A two-dimensional acceptor with heavy–light hole mixing

In effective atomic units H = ½p² + 0.25[(p_x² − p_y²)σ_x + 2p_xp_yσ_y] − ½σ_z − 1/r, with Pauli matrices σ for the two hole subbands. Enclose E, the lowest level with F_z = L_z + σ_z = 1, in the 2D continuum.

Bounds are rounded outwards (lower ones down, upper ones up), and each ε up to which W ≥ 0 is proved is rounded down. Gaps and percentages come from the printed numbers.

The bands' inverse masses are 0.5 and 1.5. At p = 0 the states σ_z = 1, −1 have energies −0.5 and 0.5, so the lowest edge is E₀ = −0.5. The kinetic energy is ½p·Gp for a 4×4 matrix G, whose symmetric choice has eigenvalues 0, 1 (×2) and 2. The momenta commute, so ½iε_abσ_z can be added to G_ab for free, which makes them 0.5 (×3) and 2.5.

The kinetic energy is at least 0.25p², and the sector's lowest Coulomb level has n = 1/2, so E ≥ −1/(2·0.5·0.5²) − 0.5 ≥ −4.500. From above, the trial function e^(−λr) with n, m, spin = 1/2, 0, ↑ has ⟨H⟩ = 0.5λ² − 2λ − 0.5, and λ = 2 gives E ≤ −2.5.

To prove E ≥ ε, show that H − ε has no negative eigenvalue. For a share t of the kinetic energy, write H − ε = [t(p² + λ²)/2 − 1/r] + W. The bracket is diagonal in the Sturmians, which are Coulomb functions with the common exponent λ and ⟨1/r⟩ = 1. Its entries are tλn − 1, with n = radial nodes + |m| + ½, so only the first few are negative. W is a sum of squares ‖Xψ‖². Projecting each Xψ on a few Sturmians can only lower it, and leaves a finite matrix (Bazley–Fox).

Take t = 0.49, λ = 3.3 and ε = −3.169, so that W = ½p·(G − 0.49)p + diag(0.00095, 1.00095). Drop the last term, which is positive. Let c₁ to c₁₀ be ψ's coefficients on (n, m, spin) = (1/2, 0, ↑), (3/2, 0, ↑), (5/2, 0, ↑), (5/2, 2, ↓), (7/2, 0, ↑), (7/2, 2, ↓), (9/2, 0, ↑), (9/2, 2, ↓), (11/2, 0, ↑), (11/2, 2, ↓). The bracket is nonnegative on all others, and on these it gives
  −0.1915c₁² + 1.4255c₂² + 3.0425c₃² + 3.0425c₄² + 4.6595c₅² + 4.6595c₆² + 6.2765c₇² + 6.2765c₈² + 7.8935c₉² + 7.8935c₁₀².
Projected on n ≤ 9/2, the term in p·(G − t)p adds
  0.3927(c₁ + (6/7)c₂ − (5/14)c₃ − 2.144c₄ − (1/2)c₅ − 1.342c₆ − (9/14)c₇ − 0.9965c₈ − (5/14)c₉ − 0.5074c₁₀)²
  + 0.7213(c₂ + (3/4)c₃ + (25√6/204)c₄ − (7/12)c₅ − 1.566c₆ − (3/4)c₇ − (25√10/68)c₈ − (5/12)c₉ − 0.5920c₁₀)²
  + 0.9467(c₃ + (25√6/153)c₄ + (5/9)c₅ + 0.2983c₆ − c₇ − (25√10/51)c₈ − (5/9)c₉ − 0.7893c₁₀)²
  + 0.08095(c₄ + 0.4228c₆ − 0.06343c₈ − 0.03230c₁₀)²
  + 0.9350(c₅ + (5√30/51)c₆ − c₉ − (5√210/51)c₁₀)²
  + 0.09268(c₆ + 0.4607c₈ − 0.07639c₁₀)²
  + 0.09125(c₈ + (√21/7)c₁₀)²
  + 0.04885(c₁₀)².
The sum has the diagonal 0.201, 2.44, 4.45, 5.15, 6.23, 7.60, 7.79, 10.0, 9.30, 10.8. Eliminating c₁₀ down to c₁ gives the pivots 10.8, 8.93, 9.59, 7.17, 7.33, 5.66, 5.01, 3.79, 1.94, 0.016. With no negative pivots, E ≥ −3.169.

Now every square is projected on n ≤ N + 1. The upper bound is Rayleigh–Ritz's on n ≤ N, with its own λ, and both are checked in interval arithmetic.
N | functions | λ | t | lower | upper | gap/binding | seconds, given λ
1/2 | 1 | 3.5 | 0.45 | −3.35 | −2.50 | 0.34 | 0.04
3/2 | 2 | 3 | 0.49 | −3.17 | −2.50 | 0.27 | 0.04
5/2 | 4 | 3 | 0.49 | −3.08 | −2.903 | 0.072 | 0.05
9/2 | 8 | 3 | 0.49 | −3.017 | −2.950 | 0.027 | 0.05
13/2 | 12 | 3 | 0.49 | −2.996 | −2.9604 | 0.014 | 0.05
19/2 | 18 | 3 | 0.49 | −2.982 | −2.9635 | 0.0075 | 0.05
27/2 | 26 | 3 | 0.49 | −2.9748 | −2.9653 | 0.0039 | 0.05
39/2 | 38 | 3 | 0.49 | −2.9706 | −2.96582 | 0.0019 | 0.05
55/2 | 54 | 3 | 0.49 | −2.9685 | −2.96598 | 0.0010 | 0.06
79/2 | 78 | 3 | 0.49 | −2.9673 | −2.96602 | 5.2e-4 | 0.08
111/2 | 110 | 3 | 0.49 | −2.96669 | −2.96604 | 2.6e-4 | 0.1
159/2 | 158 | 3 | 0.49 | −2.96637 | −2.96604 | 1.3e-4 | 0.2
The binding energy obeys 2.46604 ≤ E₀ − E ≤ 2.46637, and relative gaps use its lower end. The earlier lower bounds fall short of the best upper one by 62% (heaviest mass) and 8.2% (the worked projection).

At N = 159/2 and λ = 3, a small t leaves more Sturmians with tλn < 1, and a large t makes W ≥ 0 fail sooner:
t | 1/(tλ) | W ≥ 0 is proved up to ε = | lower
0.05 | 6.67 | −0.725 | −2.9760
0.1 | 3.33 | −0.950 | −2.9704
0.3 | 1.11 | −1.850 | −2.96702
0.49 | 0.680 | −2.705 | −2.96637

The best Ritz function's moments (uncertified), with the first trial's in brackets, are ⟨1/r⟩ ≈ 5.04 (4.00), ⟨r⟩ ≈ 0.414 (0.500), ⟨p²⟩ ≈ 7.53 (4.00) and ⟨σ_z⟩ ≈ 0.894 (1.00). The weights of abs(m) = 0 and 2 are 0.9471 and 0.0529.

Other levels, bounded the same way:
sector | level | lower | upper | level − E ≥ | ≤
F_z = 0 | 1 | −0.7617 | −0.7616 | 2.2043 | 2.2048
F_z = 2 | 1 | −0.7460 | −0.7459 | 2.2200 | 2.2205
F_z = −1 | 1 | −2.1155 | −2.1149 | 0.8505 | 0.8515

Varying the coefficient of −σ_z:
coefficient of −σ_z | E₀ | binding at least | at most
0 | 0 | 2.5277 | 2.5281
0.25 | −0.25 | 2.4944 | 2.4949
0.5 | −0.5 | 2.4660 | 2.4664
1 | −1 | 2.4196 | 2.4200
2 | −2 | 2.3534 | 2.3538